How low can the lattice energy of rigid-ion RbVF₆ be, over all crystal structures?

Ions are modelled as classical hard spheres with central point charges: Rb⁺ of radius 1.5 Å, V⁵⁺ of radius 0.45 Å and F⁻ of radius 1.35 Å. Two ions that don't overlap have the energy Z_i Z_j/r, with r in Å, so the unit is e²/(4πε₀ Å), about 14.4 eV. The radii only define a model, which needn't reproduce a real compound. Bound E₀, the infimum of the Ewald energy per formula unit over all periodic arrangements with the composition RbVF₆, at any density and with any cell.

Bounds are rounded outwards (lower ones down, upper ones up). Gaps come from the printed bounds.

Onsager spreads each charge over its ion's surface. By Newton's theorem no pair energy changes, and the total with the self-energies Z²/(2R) is a nonnegative field energy. So E₀ ≥ −(1/1.5 + 25/0.45 + 6/1.35)/2 ≈ −(0.6667 + 55.5556 + 4.4444)/2 ≥ −30.4. Shells of like sign may overlap, since that only lowers their repulsion. So the cations' shells can grow by δ if the anions' shrink by δ. The best δ solves 1/(1.5 + δ)² + 25/(0.45 + δ)² = 6/(1.35 − δ)², and δ = 0.76 gives E₀ ≥ −(1/2.26 + 25/1.21 + 6/0.59)/2 ≈ −(0.4425 + 20.6612 + 10.1695)/2 ≥ −15.64.

The contact distances are Rb–Rb 3, Rb–V 1.95, Rb–F 2.85, V–V 0.9, V–F 1.8, F–F 2.7, and the radius ratios are 1.11 and 0.33. Each structure type (or its antitype) below has its free parameters tuned within a range and is shrunk until ions touch. Only the nearest shells are listed.
type | F around Rb | F around V | touching, to 0.5% | volume (Å³) | E, at most
NaSbF₆ | 6 at 2.86, 24 at 5.14 | 6 at 1.91, 24 at 5.57 | Rb–F, F–F | 217 | −10.95
The first is Fm-3m with a = 9.546, Rb at (1/2, 1/2, 1/2), V at (0, 0, 0), F at (0.2, 0, 0).
The NaSbF₆ type lies 4.69 above the better smearing bound. No shells overlap in it, so all of that is field energy.

More generally, replace each pair energy by a smooth h_ij(r) that is no larger beyond contact. If the matrix of Fourier transforms ĥ_ij(k) is positive semidefinite, the sum of h over all pairs and self-pairs is a sum of squares over k, so E₀ ≥ −[h_RbRb(0) + h_VV(0) + 6h_FF(0)]/2. A semidefinite program takes h_ij as a Gaussian-smoothed pair energy plus a polynomial in r² times a Gaussian, and interval arithmetic verifies it. Its dual is the relaxed optimum, a set of neighbour shells (uncertified, and counted only above 0.02 neighbours) that no crystal need have. Gaps are relative to the best lattice energy found.
method | F touching Rb | F touching V | h_RbRb(0), h_VV(0), h_FF(0) | lower bound | gap | seconds (per Gaussian width)
ionic radii | – | – | 0.667, 55.556, 0.741 | −30.4 | 178% | –
shifted radii | – | – | 0.442, 20.661, 1.695 | −15.64 | 43% | –
degree 3 | 1.85 | 8.39 | 0.371, 14.323, 1.743 | −12.58 | 15% | 0.6
degree 7 | 1.54 | 7.42 | 0.363, 14.461, 1.593 | −12.20 | 11% | 1.8
degree 15 | 1.46 | 7.36 | 0.359, 14.400, 1.593 | −12.16 | 11% | 2.9
degree 23 | 1.46 | 7.36 | 0.359, 14.402, 1.593 | −12.16 | 11% | 7.2
So −12.16 ≤ E₀ ≤ −10.95.

nearest shells | relaxed optimum | NaSbF₆ type
Rb around Rb | 3.85 at 10.14 | 12 at 6.75, 6 at 9.55
V around Rb | 0.61 at 4.94, 1.57 at 6.15 | 6 at 4.77, 8 at 8.27
F around Rb | 1.46 at 2.85, 4.65 at 5.11 | 6 at 2.86, 24 at 5.14
V around V | 3.42 at 3.91, 12.4 at 5.06 | 12 at 6.75, 6 at 9.55
F around V | 7.36 at 1.80, 32.8 at 4.08 | 6 at 1.91, 24 at 5.57
F around F | 11.2 at 2.70, 18.6 at 4.29 | 4 at 2.70, 1 at 3.82
Without the hard cores between like charges, the bound falls to −14.13, and the optimum has F–F pairs at 1.55.